Extending a lower bound as orbitals are added: 8 electrons in 6 orbitals of carbonyl ylide with its O–C3 bond stretched to 2.80 Å

Carbonyl ylide (C₂H₄O, SMILES C=[O+][CH2-], with its heavy atoms numbered from the left), with its O–C3 bond stretched from 1.29 to 2.80 Å. It lies in the xy plane. Bond lengths in Å: C1–O 1.28. We keep 8 electrons in 6 localized RHF/6-31G* orbitals, and freeze the other 16. Filled in the mean field: 1 = p(O), 2 = sp(O), 3 = πz(C1–O), 4 = pz(C3). Empty: 5 = p(C3), 6 = πz*(C1–O).

Let a_p and b_p remove an up and a down electron from orbital p, and E_pq = a_p†a_q + b_p†b_q. Then H = Σ h_pq E_pq + ½ Σ (pq|rs) (E_pq E_rs − δ_qr E_ps) is defined by these rounded integrals, with h_pq = h_qp and (pq|rs) = (qp|rs) = (rs|pq). Any others are set to zero. That can drop small repulsion integrals, apart from their mean field, which we add to h. With that and the rounding, this H is only a model of the active space. Energies are in millihartree.
h11 = −4073, h22 = −4572, h33 = −3624, h44 = −1920, h55 = −2135, h66 = −2866, h12 = −21, h15 = −156, h25 = −126, h34 = −4, h36 = 819, h46 = 11
(11|11) = 751, (11|22) = 715, (11|33) = 574, (11|44) = 185, (11|55) = 221, (11|66) = 480, (22|22) = 874, (22|33) = 577, (22|44) = 195, (22|55) = 235, (22|66) = 476, (33|33) = 571, (33|44) = 167, (33|55) = 193, (33|66) = 514, (44|44) = 544, (44|55) = 520, (44|66) = 153, (55|55) = 634, (55|66) = 173, (66|66) = 549
(12|12) = 111, (13|13) = 26, (15|15) = 8, (16|16) = 14, (23|23) = 68, (25|25) = 5, (26|26) = 52, (36|36) = 159, (45|45) = 32
(11|12) = −4, (11|15) = 50, (11|25) = 31, (11|36) = −167, (11|46) = −3, (22|12) = −3, (22|15) = 45, (22|25) = 43, (22|36) = −210, (22|46) = −3, (33|12) = −3, (33|15) = 35, (33|25) = 23, (33|34) = −2, (33|36) = −98, (33|46) = −5, (44|12) = 17, (44|15) = −23, (44|25) = −11, (44|36) = −20, (44|46) = 9, (55|12) = 24, (55|15) = −29, (55|25) = −14, (55|34) = 2, (55|36) = −29, (55|46) = 8, (66|12) = −2, (66|15) = 28, (66|25) = 18, (66|34) = −3, (66|36) = 3, (66|46) = −7
(12|25) = 9, (13|16) = −17, (13|35) = 2, (13|56) = −2, (14|45) = −2, (15|25) = 5, (15|36) = −14, (16|35) = −2, (23|26) = −57, (23|35) = 3, (23|45) = −2, (23|56) = −3, (25|36) = −13, (26|35) = −3, (26|56) = 3, (34|36) = −2, (36|46) = −2

We have numbered the empty orbitals roughly in order of falling occupation, from a preliminary diagonalization of the whole active space. We begin with orbitals 1 to 5, dropping every term of H that has another, and then bring back orbital 6. H, E₀, the operators and the sums over orbitals always refer to the orbitals kept so far.

E₀ is the lowest energy of this finite-basis H for 8 electrons with total spin 0. ⟨H⟩ is linear in the moments γ_pq = ⟨E_pq⟩ and Γ(pq|rs) = ⟨E_pq E_rs⟩ − δ_qr γ_ps, the spin-free one- and two-electron reduced density matrices (RDMs). As H is real, we can take the state to be real, with γ_pq = γ_qp and Γ(pq|rs) = Γ(rs|pq) = Γ(qp|sr). Minimizing ⟨H⟩ over all values of the moments that meet a chosen set of necessary conditions is a semidefinite program, and gives a lower bound (the variational 2-RDM method, or bootstrap).

Our operators are the excitations E_pq, the triplet excitations M_pq = √6 b_p†a_q, the singlet pairs S_pq = b_q a_p + b_p a_q, the triplet pairs T_pq = √6 a_q a_p, the hole pairs S† and T†, and c_p = √2 a_p and c†. The square roots only clear fractions. Averaging a state over all directions of its spin leaves γ and Γ unchanged, so we always do so, for trial states too. Then γ and Γ determine the averages of our operators' products. Normal ordering gives
⟨E_pq†E_rs⟩ = δ_pr γ_qs + Γ(qp|rs)
⟨M_pq†M_rs⟩ = 3δ_pr γ_qs − Γ(qp|rs) − 2Γ(qs|rp)
⟨S_pq†S_rs⟩ = Γ(pr|qs) + Γ(ps|qr)
For holes, add 2δ_pq w_rs + 2δ_rs w_pq − δ_ps w_rq − δ_rq w_ps to each Γ(pq|rs), where w = δ − γ.

The N-representability conditions that we impose are:
- Sum rules, two for the number of electrons and one for the total spin: Σ γ_pp = 8, Σ_r Γ(pq|rr) = 7γ_pq and Σ_r Γ(pr|rq) = −2γ_pq.
- Box bounds: 0 ≤ γ_pp ≤ 2, 0 ≤ Γ(pp|qq) ≤ 4, and any other γ is within ±1 and Γ within ±2.
- ⟨A†A⟩ ≥ 0 for each single operator A above.
- The square O†O has ⟨O†O⟩ ≥ 0 for every real combination O of the operators in a chosen basis, so that their moment matrix ⟨A†B⟩ is positive semidefinite. It has a block for each type of operator, and the constant 1 counts as type E. Complete blocks give the P (S, T), Q (S†, T†) and G (E, M) conditions. With only two holes, as at the start, Q alone would already be exact.

This H is small enough to diagonalize, so we do that first. To make a trial state, we take the main kets of the exact lowest state, and optimize and round their amplitudes. This trial state, which we don't normalize, gives an upper bound. In its kets, pq creates the singlet pair a_p†b_q† + a_q†b_p†, and pp creates a_p†b_p†.
ψ = 10|11 22 33 44⟩ − 5|11 22 33 55⟩
Its energy is U ≈ −16413.200, and its correlation energy, counted from its first ket, is 17.2. The orbitals hold 2.00, 2.00, 2.00, 1.60 and 0.40 electrons. By the gap we mean U minus the lower bound, and by a gain or loss a rise or fall of the lower bound. We also solve with complete blocks beforehand, and use that bound and E₀ to judge our progress and decide when to stop.

We start with these operators in the basis:
Complete blocks: E, M, S, T
The bound is then −16413.385.

At each step we look for single operators or small groups that would rule out the current minimizer, and shortlist them, mainly by cheap estimates that use ψ. We try each candidate by solving again, and keep the one that raises the bound most per operator. Those that we show or work through are picked afterwards: the winner, and a sample that favours large gains and violations. Choices are made before rounding, and ties or very near ties are broken arbitrarily. Gains, losses and computed bounds follow from the rounded gaps, so a very small gain or loss shows as zero. Moments, matrix entries, weights and other diagnostics are each rounded from unrounded values, so they can disagree in the last digits, or show as zero when small. Numbers are computed in floating point unless they are called proved. Proved bounds are rounded outwards, and the windows between them come from the printed numbers, as do percentages. By the minimizer we mean the optimal moments, taken near their analytic centre if they aren't unique.

We add nothing here, and accept this gap against the 0.138 that complete blocks would leave. We try removing each operator in turn, and drop 48 that add little. We keep these, with a gap of 0.192:
Block E: 1, E11, E12, E15, E21, E22, E25, E34, E44, E51, E52, E55
Block M: all but M12, M21, M22, M33, M41, M42, M43, M53 and M55

The sum-of-squares certificate for the conditions that we chose, rounded to rational numbers and verified in exact arithmetic, proves E₀ ≥ −16413.392.

With the trial state, we have proved −16413.392 ≤ E₀ ≤ −16413.200, a window of 0.192, or 1.1% of ψ's correlation energy. Our earlier diagonalization gave E₀ ≈ −16413.338, so the lower bound is off by 0.054 and the upper by 0.138.

Now bring back orbital 6, πz*(C1–O). That can lower E₀, so the last lower bound need not hold.

As before, we first diagonalize H, solve with complete blocks, and make a trial state:
ψ = 200|11 22 33 44⟩ − 113|11 22 33 55⟩ − 44|11 22 44 66⟩ + 26|11 22 55 66⟩ + 9|11 22 36 44⟩ − 8|11 22 36 55⟩ − 5|11 33 44 66⟩ + 3|11 33 55 66⟩ + 2|15 22 36 44⟩ − 2|22 33 44 66⟩ − |11 22 34 66⟩ + |11 25 36 44⟩ − |15 22 44 66⟩
Its energy is U ≈ −16451.345, and its correlation energy, counted from its first ket, is 55. The orbitals hold 2.00, 2.00, 1.90, 1.51, 0.49 and 0.10 electrons.

With the basis that we have, the bound is −19813.

The dual solution is a certificate: it writes ⟨H⟩ as the bound plus nonnegative terms, such as weighted squares. A term's slack is its value in ψ, so the slacks add up to the gap and show where the bound, or ψ, falls short. In a tight certificate, an operator's square can therefore have a large weight only if the operator nearly annihilates ψ. A certificate's split into squares isn't unique, so squares that we quote in different places can come from different splits.

No operator in the basis acts on the new orbital yet. So for as long as box bounds account for over 30% of the gap, we try whole classes of operators that do, and keep the class that gains most per operator if it closes at least a fifth of the gap. The gap is 3362.
Terms with most slack, taking at most one from each block: 240(2 + Γ(36|66)) has 475; 194(2 + Γ(36|44)) has 407; 176(2 + Γ(36|55)) has 361.
The off-diagonal moments that lower the minimizer's energy most, relative to ψ, are γ36 = −0.57 (0.08 in ψ; coefficient 1638 in ⟨H⟩, counting every term with this moment), Γ(22|36) = 2 (0.15 in ψ; coefficient −420 in ⟨H⟩), Γ(11|36) = 2 (0.15 in ψ; coefficient −334 in ⟨H⟩) and Γ(36|36) = −2 (−0.42 in ψ; coefficient 159 in ⟨H⟩).
add | gain
E16, E26, E36, E46, E56 | 1822
E16, E26, E36, E46, E56, E61, E62, E63, E64, E65, E66 | 2694
E61, E62, E63, E64, E65 | 1697
M16, M26, M36, M46, M56 | 1693
M16, M26, M36, M46, M56, M61, M62, M63, M64, M65, M66 | 2709
M61, M62, M63, M64, M65 | 1168
S16, S26, S36, S46, S56, S66 | 501
S16†, S26†, S36†, S46†, S56†, S66† | 356
T16, T26, T36, T46, T56 | 17
T16†, T26†, T36†, T46†, T56† | 16
We keep E16, E26, E36, E46 and E56.

The gap is 1540.
Off the diagonal, the energy is lowered most by Γ(33|36) = 2 (0.10 in ψ; coefficient −196 in ⟨H⟩), Γ(36|36) = −2 (−0.42 in ψ; coefficient 159 in ⟨H⟩), Γ(23|62) = 2 (−0.08 in ψ; coefficient −114 in ⟨H⟩) and Γ(23|26) = 2 (0.00 in ψ; coefficient −114 in ⟨H⟩).
add | gain
E61, E62, E63, E64, E65 | 468
E61, E62, E63, E64, E65, E66 | 872
M16, M26, M36, M46, M56 | 632
M16, M26, M36, M46, M56, M61, M62, M63, M64, M65, M66 | 1319
M61, M62, M63, M64, M65 | 438
S16, S26, S36, S46, S56, S66 | 381
S16†, S26†, S36†, S46†, S56†, S66† | 325
T16, T26, T36, T46, T56 | 0
T16†, T26†, T36†, T46†, T56† | 0
We keep E61, E62, E63, E64, E65 and E66.

The gap is 668.
Terms with most slack: 114(2 − Γ(23|26)) has 228; 80(2 − Γ(23|62)) has 166.
Off the diagonal, the energy is lowered most by Γ(23|62) = 2 (−0.08 in ψ; coefficient −114 in ⟨H⟩), Γ(23|26) = 2 (0.00 in ψ; coefficient −114 in ⟨H⟩), γ36 = 0.00 (0.08 in ψ; coefficient 1638 in ⟨H⟩) and Γ(13|16) = 2 (0.00 in ψ; coefficient −34 in ⟨H⟩).
add | gain
M16, M26, M36, M46, M56 | 594
M16, M26, M36, M46, M56, M61, M62, M63, M64, M65, M66 | 614
M61, M62, M63, M64, M65 | 377
S16, S26, S36, S46, S56, S66 | 0
S16†, S26†, S36†, S46†, S56†, S66† | 0
T16, T26, T36, T46, T56 | 0
T16†, T26†, T36†, T46†, T56† | 0
We keep M16, M26, M36, M46 and M56.

In tables, O combines the new operators, and perhaps some already in the basis, so that its square has a negative average at the minimizer.

Steps 1 to 3, showing only what we keep:
step | gap | add | O | ⟨O†O⟩ | in ψ | gain
1 | 74.1 | E23 | E23 − 0.9 E26 | −0.34 | 0.002 | 17.2
2 | 56.9 | E32 | E26 − 0.5 E32 + 0.2 E62 | −0.045 | 0.10 | 5.1
3 | 51.8 | M63 | M34 − 0.9 M36 + 0.6 M63 | −2.0 | 1.1 | 7.4

If a square averages to −v at the minimizer, forcing it up to zero should raise the bound by about kv²/2, where k is its stiffness. A new operator often gains more than that, since it allows other squares too. One extra solve gives the stiffness of every square: 1/k = gᵀ(∇²Φ)⁻¹g, where g is the gradient of that average with respect to the independent moments, and Φ = −μ Σ log det is the interior-point solver's barrier, summed over the blocks and scalar inequalities, at the central path's point with μ = gap/200.

Step 4. The gap is 44.4. We try 31 candidates, and show 9.
Slack in each block or other part of the certificate, leaving out any that rounds to zero: single operators 0.4, E 35.1, M 8.9.
Terms with most slack: the square of E26 − 0.58 E23 − 0.34 E32 + 0.21 E62 + … with weight 119 has 11; the square of M31 + 0.44 M16 − 0.33 M13 − 0.21 M35 + … with weight 13 has 3.9.
add | lowest eigenvector of the enlarged matrix | eigenvalue −v | eigenvector's square in ψ | k | kv²/2 | gain
E31 | 0.7 E31 − 0.5 E16 − 0.3 E61 − 0.3 E65 + … | −0.39 | 0.29 | 27 | 2.1 | 7.3
E45 | 0.7 E45 − 0.4 E65 − 0.3 E23 − 0.3 E16 + … | −0.20 | 0.47 | 0.58 | <0.1 | 0.3
M33 | 0.6 M33 − 0.6 M15 + 0.4 M34 − 0.3 M25 + … | −0.58 | 0.13 | 10 | 1.7 | 3.9
M53 | 0.7 M14 + 0.4 M24 + 0.4 M35 + 0.2 M53 + … | −0.15 | 0.24 | 0.50 | <0.1 | 0.3
M55 | 0.6 M55 + 0.5 M46 − 0.4 M34 + 0.3 M15 + … | −1.0 | 0.23 | 1.7 | 0.9 | 4.6
M64 | 0.8 M46 + 0.5 M64 − 0.3 M44 + 0.1 M15 + … | −1.6 | 1.3 | 0.15 | 0.2 | 0.8
M66 | 0.7 M36 − 0.4 M66 − 0.4 M44 + 0.3 M46 + … | −0.35 | 0.038 | 12 | 0.7 | 5.4
S44, S55 | 0.8 S55 + 0.6 S44 | −0.59 | 0.043 | 89 | 15 | 7.4
S44†, S55† | 0.9 S44† + 0.5 S55† | −0.67 | 0.001 | 68 | 15 | 7.8
We keep E31, which moves an electron from p(O) to πz(C1–O).

Step 5. The gap is 37.1. We try 30 candidates, and show 10.
(a) The minimizer has Γ(13|35) = −0.26 (0.00 in ψ; coefficient 4 in ⟨H⟩), Γ(15|33) = −0.18 (0.00 in ψ; coefficient 70 in ⟨H⟩), Γ(15|51) = −0.21 (−0.49 in ψ; coefficient 8 in ⟨H⟩), γ33 = 1.82, γ55 = 0.59, Γ(11|55) = 0.86 and Γ(33|33) = 1.65. For O = M15 − 0.8 M33,
⟨O†O⟩ = [3γ55 − 2Γ(11|55) − Γ(15|51)] + 0.64[3γ33 − 3Γ(33|33)] + 1.6[2Γ(13|35) + Γ(15|33)] = 0.26 + 0.33 − 1.12 = −0.53, against 0.011 in ψ.
Adding M33 would give the enlarged matrix the lowest eigenvalue −0.60, whose eigenvector's square has stiffness 11, which suggests a gain of 2.0. It gains 3.7.
(b) The minimizer has Γ(16|61) = −0.469 (−0.10 in ψ; coefficient 14 in ⟨H⟩), Γ(13|61) = 0.198 (−0.08 in ψ; coefficient −34 in ⟨H⟩), γ36 = −0.078, γ66 = 0.506 and Γ(13|31) = −1.65. For O = E16 − 0.6 E13,
⟨O†O⟩ = [γ66 + Γ(16|61)] + 0.36[γ33 + Γ(13|31)] − 1.2[γ36 + Γ(13|61)] = 0.037 + 0.061 − 0.144 = −0.046, against 0.0005 in ψ.
Adding E13 would give eigenvalue −0.18 and stiffness 91, so we expect 1.5. It gains 3.1.
(c) The minimizer has γ44 = 1.35 (1.51 in ψ) and Γ(23|54) = 0.08 (0.00 in ψ; coefficient −4 in ⟨H⟩). For A = M35, B = M24, C = M13 and D = M42,
⟨A†A⟩ = 3γ55 − 2Γ(33|55) − Γ(35|53) = 0.237
⟨A†B⟩ = −2Γ(23|54) − Γ(24|53) = −0.107, ⟨B†B⟩ = 3γ44 − 2Γ(22|44) − Γ(24|42) = 0.052
⟨A†C⟩ = −3Γ(13|53) = 0.359, ⟨B†C⟩ = −2Γ(12|43) − Γ(13|42) = −0.161, ⟨C†C⟩ = 3γ33 − 2Γ(11|33) − Γ(13|31) = 0.64
⟨A†D⟩ = −Γ(24|35) − 2Γ(25|34) = −0.347, ⟨B†D⟩ = −3Γ(24|24) = 0, ⟨C†D⟩ = −Γ(13|24) − 2Γ(14|23) = −0.13, ⟨D†D⟩ = 3γ22 − 2Γ(22|44) − Γ(24|42) = 1.93
So O = A + 0.8B − 0.3C + 0.2D has ⟨O†O⟩ = −0.027, against 0.14 in ψ.
Adding M42 would give eigenvalue −0.035 and stiffness 0.42, so we expect less than 0.1. It gains 0.0.
Gains from other candidates: E35 → 3.1; E45 → 0.3; M22 → 0.3; M55 → 2.7; M64 → 0.5; S44 and S55 → 5.0; S44† and S55† → 4.5.
We keep M33, which flips the spin in πz(C1–O).

Step 6. The gap is 33.4. We try 30 candidates, and show 7.
(a) The minimizer has Γ(44|44) = 0.46 (1.51 in ψ), Γ(55|55) = 0.10 (0.49 in ψ) and Γ(45|45) = −0.50. For O = S55 + 0.7 S44,
⟨O†O⟩ = 2Γ(55|55) + 0.98Γ(44|44) + 2.8Γ(45|45) = 0.20 + 0.45 − 1.40 = −0.75, against 0.055 in ψ.
Adding S44 and S55 would give eigenvalue −0.51 and stiffness 100, so we expect 13. They gain 6.6.
(b) The minimizer has γ44 = 1.19 and γ55 = 0.74. For O = S44† + 0.6 S55†,
⟨O†O⟩ = [4 − 4γ44 + 2Γ(44|44)] + 0.36[4 − 4γ55 + 2Γ(55|55)] + 2.4Γ(45|45) = 0.16 + 0.45 − 1.20 = −0.59, against 0.005 in ψ.
Adding S44† and S55† would give eigenvalue −0.44 and stiffness 78, so we expect 7.6. They gain 4.8.
Gains from other candidates: E13 → 3.3; M53 → 0.5; M62 → 2.4; M65 → 0.9; S33† and S66† → 3.6.
We keep S44 and S55. To see why S55 and S44 go together, note that S55|11 22 33 55⟩ = S44|11 22 33 44⟩. These kets have amplitudes −113 and 200 in ψ, so they cancel in S55 + 0.56 S44. Its square averages to 0.002 in ψ, against 1.0 for S55 alone. The new certificate has S44 in the square of S55 + 0.58 S44, with weight 14, and its cross terms with S44 supply all of the coefficient 32 of Γ(45|45) in ⟨H⟩.

Step 7. The gap is 26.79. We try 31 candidates, and show 12.
Slack by part: single operators 0.2, E 22.0, M 4.6.
Terms with most slack: the square of E26 − 0.49 E23 − 0.25 E32 + 0.17 E62 + … with weight 147 has 8.
(a) The minimizer has Γ(22|66) = 0.713 (0.20 in ψ), γ22 = 1.97, γ66 = 0.371, Γ(26|26) = −0.27 and Γ(26|62) = −0.32. For O = M26 − 0.2 M62,
⟨O†O⟩ = [3γ66 − 2Γ(22|66) − Γ(26|62)] + 0.04[3γ22 − 2Γ(22|66) − Γ(26|62)] + 1.2Γ(26|26) = 0.007 + 0.192 − 0.324 = −0.125, against 0.17 in ψ.
Adding M62 would give eigenvalue −0.14 and stiffness 89, so we expect 0.87. It gains 2.81.
(b) The minimizer has Γ(16|16) = −0.37 (−0.01 in ψ; coefficient 14 in ⟨H⟩), Γ(11|11) = 1.76 (2.00 in ψ), Γ(33|33) = 1.68 (1.89 in ψ), γ11 = 1.88, γ33 = 1.84, Γ(13|13) = −0.09, Γ(36|36) = −0.39 and Γ(66|66) = 0.09. For O = S11† + S33† + 0.5 S66†,
⟨O†O⟩ = [4 − 4γ11 + 2Γ(11|11)] + [4 − 4γ33 + 2Γ(33|33)] + 0.25[4 − 4γ66 + 2Γ(66|66)] + 4Γ(13|13) + 2Γ(16|16) + 2Γ(36|36) = 0.00 + 0.00 + 0.67 − 0.36 − 0.74 − 0.78 = −1.21, against 0.28 in ψ.
Adding S11†, S33† and S66† would give eigenvalue −0.53 and stiffness 48, so we expect 6.7. They gain 7.23.
(c) The minimizer has Γ(46|46) = 0.62 (0.00 in ψ; coefficient 0 in ⟨H⟩), Γ(44|66) = 0.44 (0.15 in ψ), γ44 = 1.33 and Γ(46|64) = 0.01. For O = M46 + 0.5 M64,
⟨O†O⟩ = [3γ66 − 2Γ(44|66) − Γ(46|64)] + 0.25[3γ44 − 2Γ(44|66) − Γ(46|64)] − 3Γ(46|46) = 0.22 + 0.78 − 1.86 = −0.86, against 1.2 in ψ.
Adding M64 would give eigenvalue −0.92 and stiffness 0.16, so we expect 0.07. It gains 0.20. The new minimizer satisfies this square mainly by moving Γ(46|46) from 0.62 to 0.01.
Gains from other candidates: E13 → 2.63; E24 → 0.12; E53 → 0.52; M12 → 0.10; M22 → 0.22; M55 → 1.74; M65 → 0.59; S15 → 0.26; T15† and T34† → 0.13.
We keep M62, which moves an electron from sp(O) to πz*(C1–O) and flips its spin. The new certificate has M62 in the square of M26 + 0.18 M32 − 0.11 M62 + 0.03 M31 + …, with weight 36, and its cross terms with M62 supply 23 of the coefficient 52 of Γ(26|26) in ⟨H⟩.

Step 8. The gap is 23.98. We try 31 candidates.
As a check, we then solve for each operator not yet in block E, with these gains: E13 → 2.75; E14 → 0.01; E24 → 0.08; E33 → 0.00; E35 → 0.94; E41 → 0.05; E42 → 0.03; E43 → 0.63; E45 → 0.06; E53 → 0.49; E54 → 0.02.
And for each not yet in block M: M12 → 0.18; M21 → 0.29; M22 → 0.13; M41 → 0.08; M42 → 0.06; M43 → 0.18; M53 → 0.37; M55 → 1.69; M61 → 0.28; M64 → 0.16; M65 → 0.57; M66 → 1.85.
And for each not yet in block S: S11 → 0.00; S12 → 0.00; S13 → 0.00; S14 → 0.00; S15 → 0.26; S16 → 0.00; S22 → 0.00; S23 → 0.00; S24 → 0.00; S25 → 0.09; S26 → 0.00; S33 → 0.00; S34 → 0.12; S35 → 0.00; S36 → 0.04; S45 → 0.00; S46 → 0.03; S56 → 0.00; S66 → 0.13.
The best of these is also the best of our candidates. We keep E13, which moves an electron from πz(C1–O) to p(O). Since E13 puts an electron into the nearly full p(O), it nearly annihilates ψ, and its square averages to only 0.0003 there. The new certificate has E13 in the square of E16 − 0.76 E13 − 0.61 E31 + 0.23 E61 + …, with weight 21, and its cross terms with E13 supply −33 of the coefficient −34 of Γ(13|61) in ⟨H⟩.

Steps 9 to 11, showing only what we keep:
step | gap | add | O | ⟨O†O⟩ | in ψ | gain
9 | 21.23 | S11†, S33†, S66† | S11† + S33† + 0.5 S66† | −1.1 | 0.28 | 6.31
10 | 14.92 | S22† | S22† + 0.9 S33† + 0.3 S66† | −0.27 | 0.021 | 6.34
11 | 8.58 | S36† | S11† − 0.9 S36† | −0.13 | 0.007 | 1.78

With 30 operators added, the gap is 6.80. We stop here to keep the program small. We try removing each operator in turn, and drop E31 and E61, which add little. The gap is then 6.85.

The sum-of-squares certificate for the conditions that we chose, rounded to rational numbers and verified in exact arithmetic, proves E₀ ≥ −16458.20. These are some of its main squares:
weight | operator | slack
353 | E55 + 0.99 E44 − 0.18 E15 − 2.33 + … | 2.2
196 | E36 − 0.58 E11 − 0.47 E22 + 1.92 + … | 0.7
53 | S22† + 0.62 S33† + 0.5 S11† − 0.35 S36† + … | 0.3
22 | M36 + 0.85 M33 − 0.19 M63 + 0.17 M11 + … | 0.1
14 | S55 + 0.56 S44 | 0.03
The sum E44 + E55 counts the electrons in pz(C3) and p(C3) together, and that number fluctuates much less than its parts: its variance is 0.0004 in ψ, against 0.74 for E55 alone.
Since S22† puts an electron into the nearly full sp(O), it nearly annihilates ψ, and its square averages to only 0.0024 there.
Note that M36|11 22 44 66⟩ = −M63|11 22 33 44⟩. These kets have amplitudes −44 and 200 in ψ, so they cancel in M36 − 0.22 M63. Its square averages to 0.0005 in ψ, against 0.28 for M36 alone.

With the trial state, we have proved −16458.20 ≤ E₀ ≤ −16451.34, a window of 6.86, or 12% of ψ's correlation energy. Our earlier diagonalization gave E₀ ≈ −16451.51, so the lower bound is off by 6.69 and the upper by 0.17.

Here is a summary, with the gaps that complete blocks would leave, alone and with the T1 and T2 conditions (⟨O†O + OO†⟩ ≥ 0 for every cubic O):
orbitals | operators kept | gap | with P, Q and G | with T1 and T2 too
5 | 28 | 0.192 | 0.138 | 0.138
6 | 56 | 6.85 | 1.172 | 0.202